A sum of squares for a Heisenberg magnet on a graph of six sites and eight bonds

Site i has spin sᵢ and spin vector Sᵢ (ħ = 1). Enclose the lowest eigenvalue E₀ of
  (a) H = S₁·S₂ + S₁·S₃ + S₂·S₄ + S₂·S₅ + S₃·S₄ + S₃·S₅ + S₄·S₆ + S₅·S₆, with all spins 1/2
  (b) H = 3S₁·S₂ + 3S₁·S₃ + S₂·S₄ + S₂·S₅ + S₃·S₄ + S₃·S₅ + 3S₄·S₆ + 3S₅·S₆, with all spins 1/2
  (c) H = S₁·S₂ + 2S₁·S₃ + S₂·S₄ + S₂·S₅ + 2S₃·S₄ + 2S₃·S₅ + 2S₄·S₆ + 2S₅·S₆, with all spins 1/2

Bounds are rounded outwards (lower ones down, upper ones up). Percentages come from the rounded numbers as printed.

(a) The aim is to write the energy as a constant plus squares A†A, whose means cannot be negative. Write [i j] for 4Sᵢ·Sⱼ. For spins ½, [i j]² = 3 − 2[i j] and [i j][j k] + [j k][i j] = 2[i k]. H is unchanged by the site permutations (1 6)(2 4 3 5) and (2 3). Average the ground state over the group that these generate, and write ≃ between operators that then have equal means. Let K = 4H ≃ 4[1 2] + 4[2 4], and take
  A₁ = 2 + [1 3] + 2[2 3] + [3 4] + [3 5] + [3 6]
    A₁² = 28 + 2[1 3] + 2[3 4] + 2[3 5] + 2[3 6] + 4[1 2] + 2[1 4] + 2[1 5] + 2[1 6] + 4[2 4] + 4[2 5] + 4[2 6] + 2[4 5] + 2[4 6] + 2[5 6] ≃ 28 + 10[1 2] + 12[2 4] + 10[1 4] + 2[1 6] + 2[2 3]
  A₂ = 2 − 3[1 4] − [1 6]
    A₂² = 34 − 30[1 4] − 6[1 6] + 6[4 6] ≃ 34 − 30[1 4] − 6[1 6] + 6[1 2]
Let W = 3A₁² + A₂², and compare it with the energy term by term:
operator | coefficient in W | in 9K
[1 2] | 3·10 + 6 = 36 | 36
[2 4] | 3·12 = 36 | 36
[1 4] | 3·10 − 30 = 0 | 0
[1 6] | 3·2 − 6 = 0 | 0
[2 3] | 3·2 = 6 | 0
1 | 3·28 + 34 = 118 | 0
So 9K ≃ W − 118 − 6[2 3]. As ⟨W⟩ ≥ 0 and each bracket is −3 or 1, 4E₀ ≥ (−118 − 6)/9 = −124/9 ≥ −13.7778.

For an upper bound, take 3a + 3b − 2c, where a = (1,2)(3,4)(5,6), b = (1,3)(2,5)(4,6), c = (1,6)(2,4)(3,5) are products of singlets (↑↓ − ↓↑)/√2. Between two of them, Sᵢ·Sⱼ is −3/4 or 3/4 times the overlap if their bonds link i to j in an odd or even number of steps, and otherwise 0. So
  ⟨a|H|a⟩ = (3/4)(−1 − 1 − 1) = −9/4
  ⟨a|b⟩ = 1/4, ⟨a|H|b⟩ = (3/16)(−1 − 1 − 1 − 1 − 1 − 1 − 1 − 1) = −3/2
  ⟨a|c⟩ = −1/4, ⟨a|H|c⟩ = (−3/16)(−1 − 1 − 1 − 1 − 1 − 1 − 1 − 1) = 3/2
  ⟨b|H|b⟩ = (3/4)(−1 − 1 − 1) = −9/4
  ⟨b|c⟩ = −1/4, ⟨b|H|c⟩ = (−3/16)(−1 − 1 − 1 − 1 − 1 − 1 − 1 − 1) = 3/2
  ⟨c|H|c⟩ = (3/4)(−1 − 1) = −3/2
and ⟨H⟩ = [9·(−9/4) + 18·(−3/2) − 12·(3/2) + 9·(−9/4) − 12·(3/2) + 4·(−3/2)]/[9 + 18·(1/4) − 12·(−1/4) + 9 − 12·(−1/4) + 4] = −219/65 ≤ −3.3692.

Hence −3.4445 ≤ E₀ ≤ −3.3692, a gap of 2.2% of the trial energy's depth below the spectrum's mean (at 0). Numerically (uncertified) E₀ ≈ −3.4142, so the upper bound has 60% of the slack.

(b) Average as before. Let K = 4H ≃ 12[1 2] + 4[2 4], and take
  A₁ = 4 + [1 2] + [1 3]
    A₁² = 22 + 6[1 2] + 6[1 3] + 2[2 3] ≃ 22 + 12[1 2] + 2[2 3]
  A₂ = 2 + 2[1 6] + 2[2 6] + 3[3 6] + [4 6] + [5 6]
    A₂² = 61 − 6[3 6] + 2[4 6] + 2[5 6] + 8[1 2] + 12[1 3] + 4[1 4] + 4[1 5] + 12[2 3] + 4[2 4] + 4[2 5] + 6[3 4] + 6[3 5] + 2[4 5] ≃ 61 + 2[1 4] + 24[1 2] + 14[2 3] + 20[2 4]
Let W = 3A₁² + A₂²:
operator | in W | in 5K
[1 2] | 3·12 + 24 = 60 | 60
[2 4] | 20 | 20
[2 3] | 3·2 + 14 = 20 | 0
[1 4] | 2 | 0
1 | 3·22 + 61 = 127 | 0
So 5K ≃ W − 127 − 20[2 3] − 2[1 4]. Thus 4E₀ ≥ (−127 − 20 − 2)/5 = −149/5 = −29.8.

For an upper bound, take 2a + 2b − c, where a = (1,2)(3,4)(5,6), b = (1,3)(2,5)(4,6), c = (1,6)(2,3)(4,5). So
  ⟨a|H|a⟩ = (3/4)(−3 − 1 − 3) = −21/4
  ⟨a|b⟩ = 1/4, ⟨a|H|b⟩ = (3/16)(−3 − 3 − 1 − 1 − 1 − 1 − 3 − 3) = −3
  ⟨a|c⟩ = 1/4, ⟨a|H|c⟩ = (3/16)(−3 + 3 + 1 − 1 − 1 + 1 + 3 − 3) = 0
  ⟨b|H|b⟩ = (3/4)(−3 − 1 − 3) = −21/4
  ⟨b|c⟩ = 1/4, ⟨b|H|c⟩ = (3/16)(3 − 3 + 1 − 1 − 1 + 1 − 3 + 3) = 0
  ⟨c|H|c⟩ = (3/4)(0) = 0
and ⟨H⟩ = [4·(−21/4) + 8·(−3) + 4·(−21/4)]/[4 + 8·(1/4) − 4·(1/4) + 4 − 4·(1/4) + 1] = −22/3 ≤ −7.3333.

Hence −7.45 ≤ E₀ ≤ −7.3333, a gap of 1.6% of the trial energy's depth below the spectrum's mean (at 0). Numerically E₀ ≈ −7.3589, so the lower bound has 78% of the slack.

(c) H is unchanged by the site permutation (4 5). Average the ground state over the group that this generates, and write ≃ between operators that then have equal means. Let K = 4H ≃ [1 2] + 2[1 3] + 2[2 4] + 4[3 4] + 4[4 6], and take
  A₁ = 1 − [1 6] − [2 6] − [3 6]
    A₁² = 10 − 4[1 6] − 4[2 6] − 4[3 6] + 2[1 2] + 2[1 3] + 2[2 3]
  A₂ = [1 2] + [1 3] + 3[1 4] + 3[1 5] + 2[1 6]
    A₂² = 72 − 2[1 2] + 2[2 3] + 6[2 4] + 6[2 5] + 4[2 6] − 2[1 3] + 6[3 4] + 6[3 5] + 4[3 6] − 18[1 4] + 18[4 5] + 12[4 6] − 18[1 5] + 12[5 6] − 8[1 6] ≃ 72 − 2[1 2] + 2[2 3] + 12[2 4] + 4[2 6] − 2[1 3] + 12[3 4] + 4[3 6] − 36[1 4] + 18[4 5] + 24[4 6] − 8[1 6]
  A₃ = 8 + 3[1 3] + 2[2 3] + 3[3 4] + 3[3 5] + 4[3 6]
    A₃² = 205 + 30[1 3] + 24[2 3] + 30[3 4] + 30[3 5] + 32[3 6] + 12[1 2] + 18[1 4] + 18[1 5] + 24[1 6] + 12[2 4] + 12[2 5] + 16[2 6] + 18[4 5] + 24[4 6] + 24[5 6] ≃ 205 + 30[1 3] + 24[2 3] + 60[3 4] + 32[3 6] + 12[1 2] + 36[1 4] + 24[1 6] + 24[2 4] + 16[2 6] + 18[4 5] + 48[4 6]
Let W = 4A₁² + A₂² + A₃²:
operator | in W | in 18K
[1 2] | 4·2 − 2 + 12 = 18 | 18
[1 3] | 4·2 − 2 + 30 = 36 | 36
[2 4] | 12 + 24 = 36 | 36
[3 4] | 12 + 60 = 72 | 72
[4 6] | 24 + 48 = 72 | 72
[1 6] | 4·(−4) − 8 + 24 = 0 | 0
[2 6] | 4·(−4) + 4 + 16 = 4 | 0
[3 6] | 4·(−4) + 4 + 32 = 20 | 0
[2 3] | 4·2 + 2 + 24 = 34 | 0
[1 4] | −36 + 36 = 0 | 0
[4 5] | 18 + 18 = 36 | 0
1 | 4·10 + 72 + 205 = 317 | 0
So 18K ≃ W − 317 − 4[2 6] − 20[3 6] − 34[2 3] − 36[4 5]. Thus 4E₀ ≥ (−317 − 4 − 20 − 34 − 36)/18 = −137/6 ≥ −22.8334.

For an upper bound, take 3a + 3b − 2c + d, where a = (1,2)(3,4)(5,6), b = (1,3)(2,5)(4,6), c = (1,6)(2,4)(3,5), d = (1,6)(2,5)(3,4). So
  ⟨a|H|a⟩ = (3/4)(−1 − 2 − 2) = −15/4
  ⟨a|b⟩ = 1/4, ⟨a|H|b⟩ = (3/16)(−1 − 2 − 1 − 1 − 2 − 2 − 2 − 2) = −39/16
  ⟨a|c⟩ = −1/4, ⟨a|H|c⟩ = (−3/16)(−1 − 2 − 1 − 1 − 2 − 2 − 2 − 2) = 39/16
  ⟨a|d⟩ = −1/2, ⟨a|H|d⟩ = (−3/8)(−1 − 1 − 2 − 2) = 9/4
  ⟨b|H|b⟩ = (3/4)(−2 − 1 − 2) = −15/4
  ⟨b|c⟩ = −1/4, ⟨b|H|c⟩ = (−3/16)(−1 − 2 − 1 − 1 − 2 − 2 − 2 − 2) = 39/16
  ⟨b|d⟩ = −1/2, ⟨b|H|d⟩ = (−3/8)(−2 − 1 − 2 − 2) = 21/8
  ⟨c|H|c⟩ = (3/4)(−1 − 2) = −9/4
  ⟨c|d⟩ = 1/2, ⟨c|H|d⟩ = (3/8)(−1 − 1 − 2 − 2) = −9/4
  ⟨d|H|d⟩ = (3/4)(−1 − 2) = −9/4
and ⟨H⟩ = [9·(−15/4) + 18·(−39/16) − 12·(39/16) + 6·(9/4) + 9·(−15/4) − 12·(39/16) + 6·(21/8) + 4·(−9/4) − 4·(−9/4) − 9/4]/[9 + 18·(1/4) − 12·(−1/4) + 6·(−1/2) + 9 − 12·(−1/4) + 6·(−1/2) + 4 − 4·(1/2) + 1] = −381/68 ≤ −5.6029.

Hence −5.7084 ≤ E₀ ≤ −5.6029, a gap of 1.9% of the trial energy's depth below the spectrum's mean (at 0). Numerically E₀ ≈ −5.6050, so the lower bound has 98% of the slack.